One qubit and two modes with transverse coupling

With Pauli matrices X, Y, Z and untruncated oscillators a and b, in units of a's quantum,
H = 1.5Z + a†a + 2b†b + 0.5X(a + a†) + 0.6X(b + b†).
Bound the ground energy E from below, by sums of squares and by constraints on the ground state's moments.

Bounds are rounded outwards (lower ones down, upper ones up). Gaps and percentages come from the printed numbers, unless stated otherwise.

H is real and commutes with Z(−1)^(a†a + b†b). A Ritz state with up to 6 quanta gives E ≤ −1.64396286, which is S ≈ 0.144 below the uncoupled level at −1.500. Dropping the squares A†A with A = 0.5X + a and 2A†A with A = 0.3X + b leaves −0.43 + 1.5Z, so E ≥ −1.9300, a gap of 2.0 S.

Any other squares A†A may be dropped too, if what remains acts on the qubit alone. Letting A combine a, a†, b, b† and qubit operators of the same symmetry gives −1.6512, closing 97% of that gap. Further terms in A, the best pair first:
Za and Za†: −1.6463, 99% closed (in their place, the pair with Zb would reach about −1.6468).
Zb and Zb†: −1.64439, 99.9% closed.

Pruned and rounded, such a certificate is H = R + Σ Qᵢⱼvᵢ†vⱼ, with Q positive semidefinite and given by its lower triangle:
v = (X, iY, a, a†, b, b†),
Q = [0.865; −0.75, 0.694; 0.32, −0.18, 0.948; 0.18, −0.18, 0, 0.052; 0.43, −0.166, −0.046, −0.015, 1.958; 0.17, −0.166, 0.015, 0.046, 0, 0.042].
Expanding reproduces H's terms with oscillators, here up to adjoints:
Xa: 0.32 + 0.18 = 0.5
Xb: 0.43 + 0.17 = 0.6
a†a: 0.948 + 0.052 = 1
b†b: 1.958 + 0.042 = 2
iYa: 0.18 − 0.18 = 0
iYb: 0.166 − 0.166 = 0
ab: 0.015 − 0.015 = 0
b†a: −0.046 + 0.046 = 0
What remains is R = −1.653, so E ≥ −1.653. This short version closes 97% of the first gap.

Allowing every A that is linear in the oscillators is the same as minimizing ⟨H⟩ over moments of degree 2 with all ⟨A†A⟩ ≥ 0, and gives −1.64439. An eigenstate also has ⟨[H, O]⟩ = 0, which that optimum violates. Of the most violated cases, these four gain most, with shares from unrounded bounds:
[H, Xa] = −0.5 − Xa + 3iYa has the mean 0.0029. Imposed alone, it closes under 1% of what is left.
[H, iYa] = −0.5Z + 3Xa − iYa − Za² − Za†a − 1.2(Zab + Zb†a) has the mean 0.0029. Imposed alone, it closes under 1% of what is left.
[H, Xb] = −0.6 − 2Xb + 3iYb has the mean 0.0023. Imposed alone, it closes under 1% of what is left.
[H, iYb] = −0.6Z + 3Xb − 2iYb − Zab − Za†b − 1.2(Zb² + Zb†b) has the mean 0.0022. Imposed alone, it closes under 1% of what is left.
A ground state has ⟨O†[H, O]⟩ ≥ 0 as well, since O cannot lower its energy. The cases that limit the fourth moments are
O = a²: ⟨Xa†²a + 2a†²a²⟩ ≤ 0.
O = ab: ⟨0.6Xa†b†a + 0.5Xa†b†b + 3a†b†ab⟩ ≤ 0.
O = b²: ⟨1.2Xb†²b + 4b†²b²⟩ ≤ 0.

In the table O runs over the products whose commutator fits the degree, and ⟨Oᵢ†[H, Oⱼ]⟩ is a positive matrix.
constraints | moments | lower bound | gap/S | time
degree 2: squares | 17 | −1.64439 | 0.0030 | 9 ms
and [H, O] | 17 | −1.64420 | 0.0016 | 10 ms
and O†[H, O] | 17 | −1.64420 | 0.0016 | 20 ms
degree 4: squares alone | 75 | −1.64439 | 0.0030 | 30 ms
and O†[H, O] for O = a², ab, b² | 75 | −1.6439640 | 7.9e-6 | 30 ms
and [H, O] | 75 | −1.64396339 | 3.7e-6 | 30 ms
and O†[H, O] | 75 | −1.64396288 | 1.4e-7 | 60 ms
Squares of degree 4 alone gain nothing, as their quartic terms cannot cancel. The solver's residuals are bounded with the ground state's ‖aᵏψ‖ ≤ 0.5ᵏ and ‖bᵏψ‖ ≤ 0.3ᵏ, which follow from taking those powers for O. Maximizing ⟨H⟩ under the last row's constraints gives E ≤ −1.6439628 with no trial state.

With ⟨H⟩ held below the Ritz bound, the sixth row encloses these moments of the equal mixture of ground states:
moment | first row's optimum (uncertified) | proved
⟨Z⟩ | −0.933 | [−0.9332, −0.9331]
⟨Xa⟩ | −0.150 | [−0.1485, −0.1484]
⟨Xb⟩ | −0.135 | [−0.1337, −0.1336]
⟨a²⟩ | 0.075 | [0.0742, 0.0743]
⟨a†a⟩ | 0.027 | [0.0258, 0.0259]
⟨b†b⟩ | 0.020 | [0.0194, 0.0195]